Weighted clusters for the SU(4) Heisenberg model on a six-coordinated tetragonal net, J = (1, 0.5)

SU(4) spins, each with four colours, sit on an infinite six-coordinated tetragonal net. Its 3D cell has four sites (A1 to A4), and A3(0,0,−1) is A3 shifted by (0,0,−1) cells. Each cell's twelve bonds form two symmetry classes:
class 1, J₁ = 1: A1–A3(0,0,−1), A1–A3(0,0,2), A2–A4(1,0,1), A2–A4(1,0,−2) (making chains)
class 2, J₂ = 0.5: A1–A2, A1–A2(−1,0,0), A1–A4, A1–A4(0,−1,0), A2–A3, A2–A3(0,1,0), A3–A4(0,−1,−1), A3–A4(1,−1,−1) (making a connected net)
H = Σ J Pᵢⱼ counts each bond once. Pᵢⱼ swaps two sites' colours. Bound the ground-state energy per site, e.

Bounds are rounded outwards (lower ones down, upper ones up), and a tiny safety margin can shift even round values. Unless stated otherwise, gaps and percentages come from the printed numbers.

Let p₁, p₂ be the means of ⟨P⟩ over each class. Then e = p₁ + p₂. The contents of Young diagrams with at most four rows show p₁ ≥ −1 on a bond and 2p₁ + 4p₂ ≥ −3 on a six-arm star (A1, A2, A4, A2(−1,0,0), A3(0,0,−1), A4(0,−1,0), A3(0,0,2)). Multiplying by 0.5 and 0.25 and summing gives e ≥ −1.2500.

Any state bounds e from above. These repeat a unit along the given cell vectors, perhaps with commuting or disjoint gates on top, so that interval arithmetic can evaluate them on the infinite lattice.
optimized unit | repeated by | e ≤
four unentangled spins | (1,0,0) (0,1,0) (0,0,1) | 10⁻⁶
two 8-site clusters | (1,0,2) (1,0,−2) (0,1,2) | −0.5331
two 8-site clusters joined by four 2-site gates | (1,0,2) (1,0,−2) (0,1,2) | −0.5753

For Anderson's cluster bound, spread one cell's total couplings, 4 for p₁ and 4 for p₂, over the matching terms in a cluster, to make an operator W. Averaged over its symmetry copies, ⟨W⟩ = 4e in the ground state, so e ≥ λ/4 for its lowest eigenvalue λ. The weights can be tuned, and other terms added with weights that cancel over equivalent places, since neither changes that average. These are five of 38 clusters tried with tuned weights, each the best trade-off of bound and simplicity in its size range, except IV, picked as a weaker contrast:
I, A1 with four of its six neighbours: A1, A2, A4(0,−1,0), A3(0,0,−1), A3(0,0,2)
II, A1 with its six neighbours: A1, A2, A4(0,−1,0), A4, A2(−1,0,0), A3(0,0,−1), A3(0,0,2)
III, a class-2 bond with six of its ten neighbours: A1, A2, A3, A3(0,1,0), A4, A3(0,0,−1), A3(0,0,2), A2(−1,0,0)
IV, a class-1 bond with six of its ten neighbours: A1, A3(0,0,−1), A2, A2(0,0,−1), A4(0,−1,0), A4(0,−1,−2), A2(−1,0,0), A2(0,−1,−1)
V, a class-2 bond with eight of its ten neighbours: A1, A2, A3, A3(0,1,0), A4, A3(0,0,−1), A3(0,0,2), A2(−1,0,0), A4(0,−1,0), A4(1,0,1)

The table has certified lower bounds on e, with the number of free weights in brackets. The gap is from a row's best bound to the best trial state's energy, relative to 1.0753, that state's depth below the infinite-temperature energy 0.5.
cluster | sites | bonds by class | equal weights | tuned weights | added pair terms | added three-site terms | gap | seconds
I | 5 | 2+2 | −1.5001 | none free | none free | none free | 86% | <0.1
II | 7 | 2+4 | −1.2501 | −1.2501 (1) | none free | none free | 63% | 0.3
III | 8 | 2+5 | −1.5707 | −1.3334 (5) | −1.3144 (11) | −1.3059 (19) | 68% | 0.8
IV | 8 | 1+6 | −1.3875 | −1.3875 (2) | none free | none free | 76% | 0.3
V | 10 | 3+6 | −1.4718 | −1.2147 (7) | −1.1799 (22) | not run | 56% | 6
On V, tuned weights close 29% of the gap from −1.4718 and added pair terms 3.9%. The 7 sites of II beat the 8 of IV by 0.1374.

Number the sites of V from 1 to 10. Each row's terms share its weight evenly.
for | terms | equal weight | mean in a ground state of that W | tuned weight
p₁ | 1–6 | 4/3 | −0.992 | 1.36
p₁ | 1–7 | 4/3 | −0.992 | 1.36
p₁ | 2–10 | 4/3 | −0.993 | 1.28
p₂ | 1–2 | 2/3 | 0.087 | 1.48
p₂ | 1–5 | 2/3 | −0.329 | 0.84
p₂ | 1–8 | 2/3 | −0.329 | 0.84
p₂ | 1–9 | 2/3 | −0.329 | 0.84
p₂ | 2–3 | 2/3 | −0.989 | 0
p₂ | 2–4 | 2/3 | −0.989 | 0
Equal weights let p₂ be −0.989 on 2–4 but 0.087 on the equivalent 1–2. Tuning gives these two terms the weights 0 and 1.5, and both means become −0.266 in a mixture of the tuned W's lowest states. For the Young diagrams [4,2,2,2], [4,3,2,1], [4,4,1,1], [5,2,2,1], [5,3,1,1], W's lowest levels are −4.8587, −4.8587, −4.8587, −4.8587, −4.8587, and no other sector goes below the least of them. With these rounded weights, interval Cholesky factorization proves W ≥ −4.8588, so e ≥ −1.2147.

That optimum still tells apart operators that the lattice makes equivalent. Added terms equalize the sets (a), (b) and (c) in turn, each the best of up to four tried, using six of the 15 further free weights.
set | added terms | mean just before its turn | weight
(a) | P on 2–7 | 0.116 | 0.132
(a) | P on 4–10 | −0.350 | −0.052
(a) | P on 6–9 | −0.303 | −0.08
(b) | P on 1–10 | 0.134 | 0.258
(b) | P on 5–7 | −0.183 | −0.083
(b) | P on 6–8 | −0.360 | −0.175
(c) | P on 1–4 | 0.369 | −0.094
(c) | P on 2–5 | 0.572 | 0.071
(c) | P on 8–9 | 0.954 | 0.023
The nine earlier weights are now 1.888, 1.352, 0.76, 1.107, 0.903, 1.066, 0.859, 0, 0.065. With this rounding, W ≥ −4.7400, so e ≥ −1.1850, a gain of 0.0297. With unrounded weights, the three steps bring 39%, 46% and 15% of the gain. The table's −1.1799 comes from a separate certificate, with all 22 free weights tuned to seven decimals.

The best lower bound is the table's entry for V with added pair terms, whose certificate isn't printed. So −1.1799 ≤ e ≤ −0.5753, which is 0.5753 to 1.1799 below the unentangled state's 0. Diagonalizing 8 sites with periods (1,0,1) (0,1,1) (0,0,2) gives an uncertified −1.0000.
uncertified mean | optimum of cluster V | best trial state | difference × coefficient in e
p₁ | −0.9135 | −0.7575 | 0.1560
p₂ | −0.2663 | 0.1822 | 0.4485
The last column adds up to 0.6045, which differs from cluster V's gap of 0.6046 owing to rounding.

Retuning cluster II, without added terms, at other values of J₂ gives these bounds, beside its uncertified means:
J₂ | e ≥ | p₁ | p₂
−0.1 | −1.0771 | −0.99 | 0.44
0.1 | −1.0501 | −1.00 | −0.25
0.3 | −1.1501 | −1.00 | −0.25
0.7 | −1.3501 | −1.00 | −0.25
0.9 | −1.4501 | −1.00 | −0.25
1.3 | −1.9096 | −0.10 | −0.70
Used as a trial state at another J₂, the original ground state has energy e + (2p₂)(J₂ − 0.5), which can't be below that row's bound. Since e ≤ −0.5753, J₂ = 1.3 gives p₂ ≥ (−1.9096 + 0.5753)/1.6 ≥ −0.834 and J₂ = −0.1 gives p₂ ≤ (−1.0771 + 0.5753)/(−1.2) ≤ 0.419.